Zero-energy scattering off a soft barrier

(a) In three dimensions H = −∇² + V (ħ²/2m = 1), with V = 20r³ for r < 1 and V = 0 beyond. The regular zero-energy solution with ℓ = 1 has the radial part r(1 − a/r³) outside. Enclose a.
(b) The regular zero-energy solution with ℓ = 2 has the radial part r²(1 − a/r⁵) outside. The rest is as in (a).

Bounds are rounded outwards (lower ones down, upper ones up). Gaps and percentages come from the rounded numbers as printed.

(a) Write that part as rf. Then f + Kf = 1, where K takes each rⁿ in Vf to ((n + 5)/3 − rⁿ⁺²)/((n + 2)(n + 5)). K is positive for the product (f, g) = (1/3)∫Vfg r⁴dr, and a = (1, (1 + K)⁻¹1). The Born terms are mₖ = (1, Kᵏ1).

m₀ = (1, 1) = 5/6. As K ≥ 0, a ≤ 5/6 < 0.8333334.

K1 = 4/3 − r⁵/2, so m₁ = (1, K1) = 10/9 − 10/39 = 100/117. Schwinger's a ≥ 2(1, g) − (g, (1 + K)g) with constant g gives a ≥ m₀²/(m₀ + m₁) = (5/6)²/(395/234) = 65/158 > 0.4113924.

m₂ = (K1, K1) = 40/27 − 80/117 + 5/54 = 625/702. The same step on m₀ − a = (1, K(1 + K)⁻¹1) gives a ≤ m₀ − m₁²/(m₁ + m₂) = 5/6 − (100/117)²/(1225/702) = 1585/3822 < 0.4147044.

K²1 = 13/9 − 2r⁵/3 + r¹⁰/13, so m₃ = (K1, K²1) = 130/81 − 290/351 + 170/1053 − 10/897 = 2500/2691. With g spanned by 1 and K1, the matrix of 1 + K is M = [[395/234, 1225/702], [1225/702, 29375/16146]], and b = (m₀, m₁) gives a ≥ b·M⁻¹b = 65/158 + (−125/18486)²/(29500/1913301) = 5085/12272 > 0.4143578.

So 0.4143578 ≤ a ≤ 0.4147044, a gap of 0.084% of a itself. Numerically (uncertified) a ≈ 0.41436165. On the same scale the lower bounds 0.4113924 and 0.4143578 miss it by 0.72% and 0.00093%, and the upper bounds 0.8333334 and 0.4147044 by 101% and 0.083%. The partial sums of the Born series Σ(−1)ᵏmₖ are 0.833, −0.0214, 0.869 and −0.0601, and it diverges, since its terms have begun to grow.

(b) Write that part as r²f. Then f + Kf = 1, where K takes each rⁿ in Vf to ((n + 7)/5 − rⁿ⁺²)/((n + 2)(n + 7)). K is positive for the product (f, g) = (1/5)∫Vfg r⁶dr, and a = (1, (1 + K)⁻¹1).

m₀ = (1, 1) = 2/5. As K ≥ 0, a ≤ 2/5 = 0.4.

K1 = 4/5 − 2r⁵/5, so m₁ = (1, K1) = 8/25 − 8/75 = 16/75. Schwinger's a ≥ 2(1, g) − (g, (1 + K)g) with constant g gives a ≥ m₀²/(m₀ + m₁) = (2/5)²/(46/75) = 6/23 > 0.26086956.

m₂ = (K1, K1) = 32/125 − 64/375 + 4/125 = 44/375. The same step on m₀ − a = (1, K(1 + K)⁻¹1) gives a ≤ m₀ − m₁²/(m₁ + m₂) = 2/5 − (16/75)²/(124/375) = 122/465 < 0.26236560.

K²1 = 12/25 − 8r⁵/25 + 4r¹⁰/75, so m₃ = (K1, K²1) = 96/625 − 224/1875 + 64/1875 − 32/9375 = 608/9375. With g spanned by 1 and K1, the matrix of 1 + K is M = [[46/75, 124/375], [124/375, 1708/9375]], and b = (m₀, m₁) gives a ≥ b·M⁻¹b = 6/23 + (−4/1725)²/(844/215625) = 166/633 > 0.26224328.

m₄ = (K²1, K²1) = 288/3125 − 256/3125 + 96/3125 − 256/46875 + 32/84375 = 15136/421875. Now the matrix of K + K² is M = [[124/375, 1708/9375], [1708/9375, 42496/421875]], and b = (m₁, m₂) gives a ≤ m₀ − b·M⁻¹b = 2/5 − [64/465 + (−4/19375)²/(23036/65390625)] = 22654/86385 < 0.26224461.

So 0.26224328 ≤ a ≤ 0.26224461, a gap of 0.00051% of a itself. Numerically (uncertified) a ≈ 0.262244560. On the same scale the lower bounds 0.26086956 and 0.26224328 miss it by 0.52% and 0.00049%, and the upper bounds 0.40000000, 0.26236560 and 0.26224461 by 53%, 0.046% and under 0.0001%. The partial sums of the Born series Σ(−1)ᵏmₖ are 0.400, 0.187, 0.304, 0.239 and 0.275.